Which solvable potential comes closest to a Coulomb potential with a Gaussian core in five dimensions?

In the continuum in five dimensions, H = −½∇² + V(r) in atomic units, with V(r) = −1/r + 2e^(−0.25r²). With n radial nodes, bound the levels (n = 1, ℓ = 0), (n = 0, ℓ = 2), (n = 1, ℓ = 1) and (n = 2, ℓ = 0) by pointwise comparison with solvable potentials. Errors, in brackets, are relative to the binding energy.

Bounds are rounded outwards (lower ones down, upper ones up). Errors and the gap come from the printed numbers.

Let U be V plus the centrifugal term. If U − W ≥ c everywhere, min–max puts each level above c plus W's level, and U − W ≤ c puts it below. Each c is proved in interval arithmetic, for rounded parameters. Only some of the forms tried are listed. On each side the last is the best, leaving aside any that barely improves on a simpler one. Errors are measured from the middle of the node count's interval.

For n = 1, ℓ = 0, U = −1/r + 2e^(−0.25r²) + 1/r², and a validated node count gives −0.04325 < E < −0.04324.
- The Coulomb form, W = ½[s(s − 1)/r² − b/r], has the level ½[−b²/(2n + 2s)²]. With s = 2 and b = 2: W = 1/r² − 1/r and U − W ≥ 0, tightest at r = ∞. Adding ½[−(2/6)²] ≈ −0.05556 gives E ≥ −0.0556 (29%).
- The Pöschl–Teller form, W = ½[α²s(s − 1)/sinh²(αr) − α²b(b + 1) sech²(αr)], has the level ½[−α²(b − s − 2n)²] if b > s + 2n. With α = 0.12, s = 1.92 and b = 4.9: W = 0.01271808/sinh²(0.12r) − 0.208152 sech²(0.12r) and U − W ≥ −0.04267, tightest at r ≈ 4.5 and 17. Adding ½[−(0.12·0.98)²] ≈ −0.00691 gives E ≥ −0.0496 (15%).
- From below, the search found no gain from moving s away from 2 in the Coulomb form.
- The pseudoharmonic form, W = ½[s(s − 1)/r² + b²r²], has the level ½[b(4n + 2s + 1)]. With s = 2.7 and b = 0.00826: W = 2.295/r² + 0.0000341138r² and U − W ≤ −0.06338, tightest at r ≈ 1.7 and 25. Adding ½[0.00826·10.4] ≈ 0.04295 gives E ≤ −0.0204 (53%).
- Pöschl–Teller, with α = 0.046, s = 2.77 and b = 9.65: W = 0.0051872682/sinh²(0.046r) − 0.108733305 sech²(0.046r) and U − W ≤ 0.00004, tightest at r ≈ 18 and ∞. Adding ½[−(0.046·4.88)²] ≈ −0.02520 gives E ≤ −0.0251 (42%).
- Kratzer, with s = 3.66 and b = 2.95: W = 4.8678/r² − 1.475/r and U − W ≤ 0.01459, tightest at r ≈ 2.2 and 16. Adding ½[−(2.95/9.32)²] ≈ −0.05009 gives E ≤ −0.0355 (18%).
The gap is 33%. This is how far the two best curves lie from U:
r | 4 | 12 | 17 | 22 | 29
probability inside r | 2% | 16% | 52% | 84% | 98%
Pöschl–Teller, below | 0.0074 | 0.0050 | 0.00003 | 0.0032 | 0.0101
Kratzer, above | 0.1009 | 0.0019 | 0.00003 | 0.0010 | 0.0028

For n = 0, ℓ = 2, U = −1/r + 2e^(−0.25r²) + 6/r², and a validated node count gives −0.0312165 < E < −0.0312164.
- Pöschl–Teller, with α = 0.063, s = 2.69 and b = 4.65: W = 0.00902173545/sinh²(0.063r) − 0.05213777625 sech²(0.063r) and U − W ≥ −0.024082, tightest at r ≈ 10 and 21. Adding ½[−(0.063·1.96)²] ≈ −0.007624 gives E ≥ −0.03171 (1.6%).
- Coulomb, with s = 4 and b = 2: W = 6/r² − 1/r and U − W ≥ 0, tightest at r = ∞. Adding ½[−(2/8)²] ≈ −0.0312500 gives E ≥ −0.031250 (0.11%).
- Pöschl–Teller, with α = 0.045, s = 4.39 and b = 9.49: W = 0.01506812625/sinh²(0.045r) − 0.10079447625 sech²(0.045r) and U − W ≤ 0.00007, tightest at r ≈ 19 and ∞. Adding ½[−(0.045·5.1)²] ≈ −0.02634 gives E ≤ −0.0262 (16%).
- Kratzer, with s = 4.96 and b = 2.9: W = 9.8208/r² − 1.45/r and U − W ≤ 0.01325, tightest at r ≈ 17. Adding ½[−(2.9/9.92)²] ≈ −0.04273 gives E ≤ −0.0294 (5.8%).

For n = 1, ℓ = 1, U = −1/r + 2e^(−0.25r²) + 3/r², and a validated node count gives −0.03016 < E < −0.03015.
- Pöschl–Teller, with α = 0.079, s = 1.94 and b = 5.12: W = 0.0056905438/sinh²(0.079r) − 0.0977789952 sech²(0.079r) and U − W ≥ −0.02865, tightest at r ≈ 5.5 and 23. Adding ½[−(0.079·1.18)²] ≈ −0.00434 gives E ≥ −0.0330 (9.4%).
- Coulomb, with s = 3 and b = 2: W = 3/r² − 1/r and U − W ≥ 0, tightest at r = ∞. Adding ½[−(2/8)²] ≈ −0.03125 gives E ≥ −0.0313 (3.8%).
- Pseudoharmonic, with s = 3.46 and b = 0.00554: W = 4.2558/r² + 0.0000153458r² and U − W ≤ −0.04816, tightest at r ≈ 33. Adding ½[0.00554·11.92] ≈ 0.03302 gives E ≤ −0.0151 (50%).
- Pöschl–Teller, with α = 0.033, s = 3.49 and b = 11.3: W = 0.00473175945/sinh²(0.033r) − 0.075680055 sech²(0.033r) and U − W ≤ 0.00017, tightest at r ≈ 24 and ∞. Adding ½[−(0.033·5.81)²] ≈ −0.01838 gives E ≤ −0.0182 (40%).
- Kratzer, with s = 4.17 and b = 2.68: W = 6.60945/r² − 1.34/r and U − W ≤ 0.00801, tightest at r ≈ 2.1 and 21. Adding ½[−(2.68/10.34)²] ≈ −0.03359 gives E ≤ −0.0255 (15%).

For n = 2, ℓ = 0, U = −1/r + 2e^(−0.25r²) + 1/r², and a validated node count gives −0.02571 < E < −0.02570.
- Pöschl–Teller, with α = 0.089, s = 1.91 and b = 6.64: W = 0.00688374505/sinh²(0.089r) − 0.2009145808 sech²(0.089r) and U − W ≥ −0.02958, tightest at r ≈ 4.4 and 25. Adding ½[−(0.089·0.73)²] ≈ −0.00211 gives E ≥ −0.0317 (23%).
- Coulomb, with s = 2 and b = 2: W = 1/r² − 1/r and U − W ≥ 0, tightest at r = ∞. Adding ½[−(2/8)²] ≈ −0.03125 gives E ≥ −0.0313 (22%).
- Pseudoharmonic, with s = 2.66 and b = 0.00304: W = 2.2078/r² + 0.0000046208r² and U − W ≤ −0.032, tightest at r ≈ 49. Adding ½[0.00304·14.32] ≈ 0.02177 gives E ≤ −0.0102 (60%).
- Pöschl–Teller, with α = 0.023, s = 2.69 and b = 13.7: W = 0.00120244345/sinh²(0.023r) − 0.053267655 sech²(0.023r) and U − W ≤ 0.00034, tightest at r ≈ 34 and ∞. Adding ½[−(0.023·7.01)²] ≈ −0.01300 gives E ≤ −0.0126 (51%).
- Kratzer, with s = 3.53 and b = 2.53: W = 4.46545/r² − 1.265/r and U − W ≤ 0.00507, tightest at r ≈ 2.1 and 26. Adding ½[−(2.53/11.06)²] ≈ −0.02616 gives E ≤ −0.0210 (18%).

By these comparisons, the step from (n = 1, ℓ = 0) up to (n = 0, ℓ = 2) is between 0.004 and 0.021, which proves their order.